A sum of squares for two coupled anharmonic coordinates

(a) A particle in two dimensions has H = −∇² + V with V = x²y²/4 + 9y⁴ + 9x² − 4y² (ħ²/2m = 1). E₀ is its lowest energy. Enclose E₀ between a sum of squares and a Gaussian.
(b) As in (a), with V = 4x²y² + 9y⁴ + 9x² − 4y².

Bounds are rounded outwards (lower ones down, upper ones up). Gaps and percentages come from the rounded numbers as printed.

(a) For any real vector field W, H = ΣAᵢ†Aᵢ + U with Aᵢ = ∂ᵢ + Wᵢ and U = V + div W − |W|². So E₀ ≥ min U.

W = (2x, 2y) has div W = 4 and |W|² = 4x² + 4y², so
  U = x²y²/4 + 9y⁴ + 5x² − 8y² + 4
    = 9(y² − 4/9)² + x²y²/4 + 5x² + 20/9
and E₀ ≥ 20/9 > 2.22.

W = (3x, 3y/2) has div W = 9/2 and |W|² = 9x² + 9y²/4, so
  U = x²y²/4 + 9y⁴ − 25y²/4 + 9/2
    = 9(y² − 25/72)² + x²y²/4 + 1967/576
and E₀ ≥ 1967/576 > 3.41.

Upper bound. Let ψ² be Gaussian with variances (α, β) and mean 0, so that its kinetic energy is 1/(4α) + 1/(4β). Here ⟨V⟩ = αβ/4 + 27β² + 9α − 4β. With α = 1/6 and β = 1/6, E₀ ≤ (3/2 + 3/2) + (1/144 + 3/4 + 3/2 − 2/3) = 661/144 < 4.60.

So 3.41 ≤ E₀ ≤ 4.60, a gap of 24% of the zero-point energy (4.89). Numerically (uncertified) E₀ ≈ 4.447. On the same scale the lower bounds 2.22 and 3.41 miss it by 46% and 21%, and the upper by 3.1%.

(b) W = (2x, 2y) has div W = 4 and |W|² = 4x² + 4y², so
  U = 4x²y² + 9y⁴ + 5x² − 8y² + 4
    = 9(y² − 4/9)² + 4x²y² + 5x² + 20/9
and E₀ ≥ 20/9 > 2.22.

W = (3x, y) has div W = 4 and |W|² = 9x² + y², so
  U = 4x²y² + 9y⁴ − 5y² + 4
    = 9(y² − 5/18)² + 4x²y² + 119/36
and E₀ ≥ 119/36 > 3.30.

Upper bound. Here ⟨V⟩ = 4αβ + 27β² + 9α − 4β. With α = 1/6 and β = 1/6, E₀ ≤ (3/2 + 3/2) + (1/9 + 3/4 + 3/2 − 2/3) = 169/36 < 4.70.

So 3.30 ≤ E₀ ≤ 4.70, a gap of 28% of the zero-point energy (5.02). Numerically (uncertified) E₀ ≈ 4.572. On the same scale the lower bounds 2.22 and 3.30 miss it by 47% and 25%, and the upper by 2.5%.